Order of two Bloch levels at X in an orthorhombic lattice with space group Pccm

A particle in the infinite continuum has H = −∇² + V, with

V = C₁ − 0.8 C₂ − C₃
C₁ = cos x
C₂ = cos x cos y
C₃ = sin 2x sin y cos z

The coordinates are the phases bᵢ·r of the cell's reciprocal basis, so ∇² = ∂x² + 1.5∂y² + 2∂z², with energies in units of ħ²b₁²/2m. Reciprocal vectors G = (h, j, l) have integer entries, and |G|² = h² + 1.5j² + 2l².

At Bloch vector k = (1/2, 0, 0), sector A is even under (x, y, z) → (x, −y, z + π), and odd under (−x, y, z + π) and (−x, y, −z + π). Sector B is even under (−x, y, z + π), (−x, −y, z) and (x, y, −z). Bound their lowest levels, E_A and E_B, and Δ = E_B − E_A.

Bounds are rounded outwards (lower ones down, upper ones up). Percentages, and bounds on Δ for this V, come from the printed numbers.

Term by term V ≥ −(1×1 + 0.8×1 + 1×1) = −2.8, and subdividing the cell proves V ≥ v = −1.98.

Sector A has symmetrized waves of kinetic energy 0.25, 1.75, 2.25, …, of which ten are needed.

function | kinetic energy t | mean square
f₁ = sin(x/2) | 0.25 | 1/2
f₂ = sin(x/2) cos y | 1.75 | 1/4
f₃ = sin(3x/2) | 2.25 | 1/2
f₄ = sin(3x/2) cos y | 3.75 | 1/4
f₅ = cos(x/2) sin y cos z | 3.75 | 1/8
f₆ = cos(3x/2) sin y cos z | 5.75 | 1/8
f₇ = sin(5x/2) | 6.25 | 1/2
f₈ = sin(5x/2) cos y | 7.75 | 1/4
f₉ = cos(5x/2) sin y cos z | 9.75 | 1/8
f₁₀ = cos(7x/2) sin y cos z | 15.75 | 1/8

C₁f₁ = −(1/2) f₁ + (1/2) f₃
C₂f₁ = −(1/2) f₂ + (1/2) f₄
C₃f₁ = (1/2) f₆ − (1/2) f₉
Vf₁ = −0.5 f₁ + 0.4 f₂ + 0.5 f₃ − 0.4 f₄ − 0.5 f₆ + 0.5 f₉
C₁f₃ = (1/2) f₁ + (1/2) f₇
C₂f₃ = (1/2) f₂ + (1/2) f₈
C₃f₃ = (1/2) f₅ − (1/2) f₁₀
Vf₃ = 0.5 f₁ − 0.4 f₂ − 0.5 f₅ + 0.5 f₇ − 0.4 f₈ + 0.5 f₁₀

So f₁ has energy θ = 0.25 − 0.5 = −0.25, and squared couplings (after normalization) w₂ = 0.4²/2 = 0.08, w₃ = 0.5² = 0.25, w₄ = 0.4²/2 = 0.08, w₆ = 0.5²/4 = 0.0625 and w₉ = 0.5²/4 = 0.0625. Orthogonal to f₁ and f₃, H ≥ t + v ≥ 1.75 − 1.98 = −0.23. So E = −0.666 is a lower bound if the Schur complement of H − E on f₁ and f₃ is nonnegative. Each other function lowers that by at most the product of its couplings over t + v − E, which leaves 1/2 × [[a, b], [b, c]], with
a = 0.416 − 0.08/0.436 − 0.08/2.436 − 0.0625/4.436 − 0.0625/8.436 ≥ 0.1781
c = 2.916 − 0.08/0.436 − 0.0625/2.436 − 0.25/4.936 − 0.08/6.436 − 0.0625/14.436 ≥ 2.6394
|b| = |0.5 + 0.08/0.436| ≤ 0.6835
As a > 0 and ac ≥ b², E_A ≥ −0.666. From above, f₁ + u f₃ has energy (−0.25 + u + 2.25 u²)/(1 + u²), and u = −0.19 gives E_A ≤ −0.346.

Sector B starts at t = 0.25, 1.75, 2.25, …, of which ten are needed.

function | t | mean square
g₁ = cos(x/2) | 0.25 | 1/2
g₂ = cos(x/2) cos y | 1.75 | 1/4
g₃ = cos(3x/2) | 2.25 | 1/2
g₄ = cos(3x/2) cos y | 3.75 | 1/4
g₅ = sin(x/2) sin y cos z | 3.75 | 1/8
g₆ = sin(3x/2) sin y cos z | 5.75 | 1/8
g₇ = cos(5x/2) | 6.25 | 1/2
g₈ = cos(5x/2) cos y | 7.75 | 1/4
g₉ = sin(5x/2) sin y cos z | 9.75 | 1/8
g₁₀ = sin(7x/2) sin y cos z | 15.75 | 1/8

C₁g₁ = (1/2) g₁ + (1/2) g₃
C₂g₁ = (1/2) g₂ + (1/2) g₄
C₃g₁ = (1/2) g₆ + (1/2) g₉
Vg₁ = 0.5 g₁ − 0.4 g₂ + 0.5 g₃ − 0.4 g₄ − 0.5 g₆ − 0.5 g₉
C₁g₃ = (1/2) g₁ + (1/2) g₇
C₂g₃ = (1/2) g₂ + (1/2) g₈
C₃g₃ = (1/2) g₅ + (1/2) g₁₀
Vg₃ = 0.5 g₁ − 0.4 g₂ − 0.5 g₅ + 0.5 g₇ − 0.4 g₈ − 0.5 g₁₀

Here θ = 0.25 + 0.5 = 0.75, and w₂ = 0.4²/2 = 0.08, w₃ = 0.5² = 0.25, w₄ = 0.4²/2 = 0.08, w₆ = 0.5²/4 = 0.0625 and w₉ = 0.5²/4 = 0.0625. Keeping g₁ and g₃, with E = −0.32 below 1.75 − 1.98:
a = 1.07 − 0.08/0.09 − 0.08/2.09 − 0.0625/4.09 − 0.0625/8.09 ≥ 0.119
c = 2.57 − 0.08/0.09 − 0.0625/2.09 − 0.25/4.59 − 0.08/6.09 − 0.0625/14.09 ≥ 1.579
|b| = |0.5 − 0.08/0.09| ≤ 0.389
As a > 0 and ac ≥ b², E_B ≥ −0.32. From above, g₁ + u g₃ has energy (0.75 + u + 2.25 u²)/(1 + u²), and u = −0.3 gives E_B ≤ 0.60.

So far 0.026 ≤ Δ ≤ 1.266, which already puts A lower. Now let P project on a sector's n functions of least kinetic energy, listed above or not. Ritz's upper bound ignores the rest. Schur's lower bound keeps the couplings to them, but lowers V to −1.98 among them. Aronszajn's lowers W = V + 1.98 ≥ 0 to WP(PWP)⁻¹PW, and also bounds the second level, which Temple's inequality needs.

sector | n | Ritz (upper) | Schur | Aronszajn | Temple | (upper − best lower)/splitting | time
A | 1 | −0.25 | −0.72 | −0.64 | −4.72 | 39% | 4 ms
A | 3 | −0.412 | −0.502 | −0.490 | −0.598 | 7.8% | 4 ms
A | 8 | −0.459 | −0.471 | −0.470 | −0.512 | 1.1% | 4 ms
A | 19 | −0.46762 | −0.46815 | −0.46814 | −0.47208 | 0.052% | 7 ms
A | 42 | −0.4680879 | −0.4680939 | −0.4680938 | −0.4681773 | 0.00059% | 16 ms
B | 1 | 0.75 | −0.36 | −0.30 | no bound | 105% | 4 ms
B | 3 | 0.577 | 0.499 | 0.506 | 0.369 | 7.1% | 4 ms
B | 8 | 0.5426 | 0.5328 | 0.5331 | 0.4905 | 0.95% | 4 ms
B | 19 | 0.53546 | 0.53482 | 0.53483 | 0.52901 | 0.063% | 5 ms
B | 42 | 0.5349184 | 0.5349090 | 0.5349091 | 0.5347530 | 0.00093% | 8 ms

Hence 1.0029970 ≤ Δ ≤ 1.0030122, and A is lower. Among all the levels at this k (uncertified), E_A is band 1 and E_B is band 2.

First-order perturbation theory gives Δ = 1. Second order gives −0.25 − 0.08/1.5 − 0.25/2 − 0.08/3.5 − 0.0625/5.5 − 0.0625/9.5 ≈ −0.4691 for A, which is provably too low, by about 0.10% of |Δ|. For B it gives 0.75 − 0.08/1.5 − 0.25/2 − 0.08/3.5 − 0.0625/5.5 − 0.0625/9.5 ≈ 0.5309, which is provably too low, by about 0.40% of |Δ|.

With λV in place of V, second order predicts Δ ≈ λ.

λ | predicted | certified Δ
−1 | −1.00 | [−1.01, −1.00]
0.25 | 0.250 | [0.250, 0.251]
0.5 | 0.500 | [0.501, 0.502]
1 | 1.00 | [1.00, 1.01]
2 | 2.00 | [1.87, 1.88]
4 | 4.00 | [2.65, 2.66]